Exactly solvable pieces for the SU(3) Heisenberg model on a four-coordinated tetragonal net, J = (1/2, 1/4, 1)

SU(3) spins, each with three colours, sit on an infinite four-coordinated tetragonal net. Its 3D cell has eight sites (A1 to A8), and A7(1,0,1) is A7 shifted by (1,0,1) cells. Each cell's 16 bonds form three symmetry classes:
class 1, J₁ = 1/2: A1–A2, A3–A7(1,0,1), A4–A5, A6–A8(0,−1,−1) (making dimers)
class 2, J₂ = 1/4: A1–A4(1,0,0), A2–A5(1,1,0), A3–A8(0,−1,0), A6–A7 (making dimers)
class 3, J₃ = 1: A1–A3, A1–A8, A2–A6(0,1,0), A2–A7, A3–A4, A4–A8, A5–A6, A5–A7(0,−1,0) (making squares)
H = Σ J Pᵢⱼ counts each bond once, and Pᵢⱼ swaps two sites' colours. Bound the ground-state energy per site, e.

Decimal bounds are rounded outwards (lower ones down, upper ones up). Gaps and percentages come from the printed numbers.

Let pₖ be the mean of ⟨P⟩ over class k. The classes have 1/2, 1/2 and 1 bonds per site, so e = (1/4)p₁ + (1/8)p₂ + p₃. An operator inequality on a small piece, averaged over its symmetry copies, constrains p₁, p₂ and p₃ in any state. Minimizing e under such constraints gives a lower bound. A piece's sites are numbered as listed. The sum C of all swaps within a set equals Σ (column − row) over the boxes of its Young diagram, which has at most three rows, and subsets' diagrams combine by the Littlewood–Richardson rule. Diagrams are given by row lengths, in the order of the C terms.

Single bonds allow −1 ≤ p₁, p₂, p₃ ≤ 1, so e ≥ −11/8, with the optimum p = (−1, −1, −1).

Stars.
(a) On the three-arm star {A1, A2, A3, A8}, P₁₂+P₁₃+P₁₄ = C(1…4) − C(2…4) has minimum −2, at [2,1,1] [2,1] (C = −2, 0), and next −1, at [3,1] [3] (C = 2, 3). Its bonds 1–2 (class 1) and 1–3, 1–4 (class 3) give p₁ + 2p₃ ≥ −2, which the last optimum's −3 violates.
(b) The three-arm star {A1, A3, A8, A4(1,0,0)} has the levels of (a). Its bonds 1–4 (class 2) and 1–2, 1–3 (class 3) give p₂ + 2p₃ ≥ −2, which the last optimum's −3 violates.
By p₃ ≥ −1, (a) and (b), e = (1/4)p₃ + (1/4)(p₁ + 2p₃) + (1/8)(p₂ + 2p₃) ≥ −1/4 − 1/2 − 1/4 = −1, now at p = (0, 0, −1).

Complete multipartite pieces.
(c) On the square {A1, A4, A3, A8} (opposite corners first), P₁₃+P₁₄+P₂₃+P₂₄ = C(1…4) − C(3,4) − C(1,2) has minimum −2, at [2,1,1] [2] [1,1] (C = −2, 1, −1) and [2,2] [2] [2] (C = 0, 1, 1), up to swapping like groups of sites, and next 0, for example at [2,1,1] [1,1] [1,1] (C = −2, −1, −1). Its four bonds of class 3 give 4p₃ ≥ −2, which the last optimum's −4 violates.
The new optimum also rests on a piece of an earlier kind.
(d) On the four-arm star {A1, A2, A3, A8, A4(1,0,0)}, P₁₂+P₁₃+P₁₄+P₁₅ = C(1…5) − C(2…5) has minimum −2, at [2,2,1] [2,2] (C = −2, 0) and [3,1,1] [3,1] (C = 0, 2), and next −1, at [4,1] [4] (C = 5, 6). Its bonds 1–2 (class 1), 1–5 (class 2) and 1–3, 1–4 (class 3) give p₁ + p₂ + 2p₃ ≥ −2, which the last optimum's −2 just meets.
By (a), (d) and (c), e = (1/8)(p₁ + 2p₃) + (1/8)(p₁ + p₂ + 2p₃) + (1/8)(4p₃) ≥ −1/4 − 1/4 − 1/4 = −3/4, now at p = (−1, 0, −1/2).

Trial states give upper bounds.
A group of n sites, antisymmetrized in n colours, has P = −1 inside. Between groups of n and m sites with s colours in common, ⟨P⟩ = s/(nm).
Colour {A1, A3} with 1,2, {A2, A7} with 1,3, {A4, A8} with 1,3 and {A5, A6} with 1,2, and repeat in every cell. Then p₁ = 1/4, p₂ = 1/4 and p₃ = (4 × (−1) + 4 × 1/4)/8 = −3/8, so e ≤ −9/32 = −0.28125.
Colour {A1, A3, A8} with 1,2,3, {A2, A7} with 1,2 and {A4, A5, A6} with 1,2,3, and repeat in every cell. Then p₁ = (−1 + 3 × 1/3)/4 = 0, p₂ = 1/3 and p₃ = (4 × (−1) + 4 × 1/3)/8 = −1/3, so e ≤ −7/24 < −0.2916.
Random colours have e = 11/24, and the second state gains 3/4 on that.

Each row keeps the pieces above it, except in the last column. Gaps run from the exact fractions above to the −7/24 of the second state, relative to that gain.
pieces added | inequalities kept for these pieces (the strongest for each left side) | e ≥ | gap | e ≥ from these and single bonds
single bonds | 6 | −1.3750 | 144% | −1.3750
stars | 8 | −1.0000 | 94% | −1.0000
complete multipartite pieces | 1 | −0.7500 | 61% | −0.8750
The last column also rests on:
  for complete multipartite pieces, e = (1/4)p₁ + (1/8)p₂ + (1/4)(4p₃) ≥ −1/4 − 1/8 − 1/2 = −7/8
Of the inequalities kept in all rows together, five aren't printed above, as no bound in the table needs them.

So −0.7500 ≤ e ≤ −0.2916. The second state leaves slack 4/3 in (a), 5/3 in (d) and 2/3 in (c). Multiplied by 1/8, 1/8 and 1/8, that is 36%, 45% and 18% of the gap of 11/24 (99% in all, owing to rounding). With e ≤ −7/24, the inequalities above force −0.500 ≤ p₃ ≤ 0.084.

Varying J₁ alone needs no new inequality. The bound is then a broken line:
J₁ | optimal p | e ≥
0 to 1/4 | (0, −1, −1/2) | −5/8
1/4 to 2 | (−1, 0, −1/2) | −1/2 − (1/2)J₁